Counting the levels of a Klapisch-type model potential

In the continuum in three dimensions, H = −½∇² + V(r) in atomic units, with V(r) = −(1 + 10e^(−4r) + 10r e^(−2r))/r. For E = −0.01, −0.02 and −0.04, limit the number N(ℓ) of levels below E with angular momentum ℓ, and the total Σ(2ℓ + 1)N(ℓ).

Limits and their constants are rounded outwards to the digits shown (lower ones down, upper ones up), before being turned into whole counts; bounds on q may have an extra margin. The tables' limits and the percentages come from the printed numbers.

In t = ln r, N(ℓ) counts the levels of −d²/dt² − q below −λ², where λ = ℓ + ½ and q = r²(E − V)/0.5. At E = −0.01, q = r(2 − 0.02r + 20r e^(−2r) + 20e^(−4r)), which peaks at r ≈ 50 and vanishes at 100. As q ≤ 50.01 ≤ 7.5², only ℓ ≤ 6 can count (Hardy). Each nodal interval needs its own share of ∫q₊^p dt, where q₊ = max(q, 0) (Bargmann for p = 1, otherwise Glaser–Martin–Grosse–Thirring):
∫q₊ dt ≈ 110.00, times 1/2, gives N ≤ 55.01/λ
∫q₊² dt ≈ 3381.0, times 3/16, gives N ≤ 634.0/λ³
∫q₊⁴ dt ≈ 5715600, times 945/8192, gives N ≤ 659400/λ⁷
∫√q₊ dt ≈ 26.980, times 2/π, gives N ≤ 17.18, as V is monotonic (Calogero–Cohn)
Solvable wells in t, with y ∝ r^b, give both limits. Morse's c + A(2y − y²) has ⌈(√A − √(λ² − c))/|b| − ½⌉ levels. A negative count means none. Interval arithmetic proves:
(a) Aimed at ℓ = 0, y = r/50 allows q ≥ 50(2y − y²), so N ≥ ⌈6.571 − λ⌉.
(b) Aimed at ℓ = 4, y = r/50 allows q ≤ 3.36 + 47(2y − y²), so N ≤ ⌈6.356 − √(λ² − 3.36)⌉ for λ² > 3.36.
(c) Aimed at ℓ = 0, y = (r/43)^(2/3) allows q ≤ 52(2y − y²), so N ≤ ⌈10.317 − 3λ/2⌉.
The table has the three integral limits that depend on λ, which are to be rounded down, and the lettered ones, which are to be rounded up. Then come the range that all the limits prove, Calogero and Cohn's included, and the true N from a validated node count.
ℓ | p=1 | p=2 | p=4 | (a) | (b) | (c) | proved | N
0 | 110.1 | 5080 | 84500000 | 6.07 | none | 9.57 | 7–10 | 8
1 | 36.7 | 188 | 38600 | 5.07 | none | 8.07 | 6–9 | 7
2 | 22.1 | 40.6 | 1090 | 4.07 | 4.66 | 6.57 | 5 | 5
3 | 15.8 | 14.8 | 103 | 3.07 | 3.38 | 5.07 | 4 | 4
4 | 12.3 | 6.96 | 17.7 | 2.07 | 2.25 | 3.57 | 3 | 3
5 | 10.1 | 3.82 | 4.34 | 1.07 | 1.18 | 2.07 | 2 | 2
6 | 8.47 | 2.31 | 1.35 | 0.07 | 0.12 | 0.57 | 1 | 1
The total, 144, is bracketed by 7 + 18 + 25 + 28 + 27 + 22 + 13 = 140 and 10 + 27 + 25 + 28 + 27 + 22 + 13 = 152. For ℓ ≤ 6, Bargmann alone allows 755, and all the integrals 351. Numerically, as λ rises from ½, N drops at λ ≈ 0.91, 1.52, 2.02, 2.60, 3.57, 4.57, 5.57 and 6.57. These have Σλ ≈ 27.33 and Σλ³ ≈ 627.4, which are 50% and 99% of their Lieb–Thirring limits, 55.01 and 634.0.

At E = −0.02, q = r(2 − 0.04r + 20r e^(−2r) + 20e^(−4r)), which peaks at r ≈ 25 and vanishes at 50.0. As q ≤ 25.01 ≤ 5.5², only ℓ ≤ 4 can count. The integrals are about 60.000, 880.72, 358390 and 20.479, so N ≤ 30.01/λ, 165.2/λ³, 41350/λ⁷ and 13.04.
(a) Aimed at ℓ = 0, y = r/25 allows q ≥ 25(2y − y²), so N ≥ ⌈4.500 − λ⌉.
(b) Aimed at ℓ = 3, y = r/25 allows q ≤ 4.01 + 21(2y − y²), so N ≤ ⌈4.083 − √(λ² − 4.01)⌉ for λ² > 4.01.
(c) Aimed at ℓ = 0, y = (r/20)^(2/3) allows q ≤ 0.03 + 30(2y − y²), so N ≤ ⌈7.716 − 3√(λ² − 0.03)/2⌉.
ℓ | p=1 | p=2 | p=4 | (a) | (b) | (c) | proved | N
0 | 60.1 | 1330 | 5300000 | 4.00 | none | 7.02 | 4–8 | 6
1 | 20.1 | 48.95 | 2430 | 3.00 | none | 5.49 | 3–6 | 4
2 | 12.1 | 10.6 | 67.8 | 2.00 | 2.59 | 3.98 | 2–3 | 3
3 | 8.58 | 3.86 | 6.43 | 1.00 | 1.22 | 2.48 | 1–2 | 2
4 | 6.67 | 1.82 | 1.11 | 0.00 | 0.06 | 0.98 | 0–1 | 1
The total, 56, is bracketed by 4 + 9 + 10 + 7 = 30 and 8 + 18 + 15 + 14 + 9 = 64.

At E = −0.04, q = 2r − 0.08r² + 20r²e^(−2r) + 20r e^(−4r), which peaks at r ≈ 12 and vanishes at 25.0. As q ≤ 12.51 ≤ 4.5², only ℓ ≤ 3 can count. The integrals are about 35.000, 255.07, 23486 and 15.890, so N ≤ 17.51/λ, 47.83/λ³, 2710/λ⁷ and 10.12.
(a) Aimed at ℓ = 0, y = r/12 allows q ≥ 12(2y − y²), so N ≥ ⌈2.964 − λ⌉.
(b) Aimed at ℓ = 2, y = r/12 allows q ≤ 3.63 + 9(2y − y²), so N ≤ ⌈2.500 − √(λ² − 3.63)⌉ for λ² > 3.63.
(c) Aimed at ℓ = 0, y = (r/9.1)^(2/3) allows q ≤ 0.03 + 18(2y − y²), so N ≤ ⌈5.864 − 3√(λ² − 0.03)/2⌉.
ℓ | p=1 | p=2 | p=4 | (a) | (b) | (c) | proved | N
0 | 35.1 | 383 | 347000 | 2.46 | none | 5.17 | 3–6 | 5
1 | 11.7 | 14.2 | 159 | 1.46 | none | 3.63 | 2–4 | 3
2 | 7.01 | 3.07 | 4.45 | 0.46 | 0.89 | 2.13 | 1 | 1
3 | 5.01 | 1.12 | 0.43 | −0.54 | −0.43 | 0.63 | 0 | 0
The total, 19, is bracketed by 3 + 6 + 5 = 14 and 6 + 12 + 5 = 23.

Where the rounded working above lands on a short decimal, the bound is taken one unit further out, to allow for the digits not shown.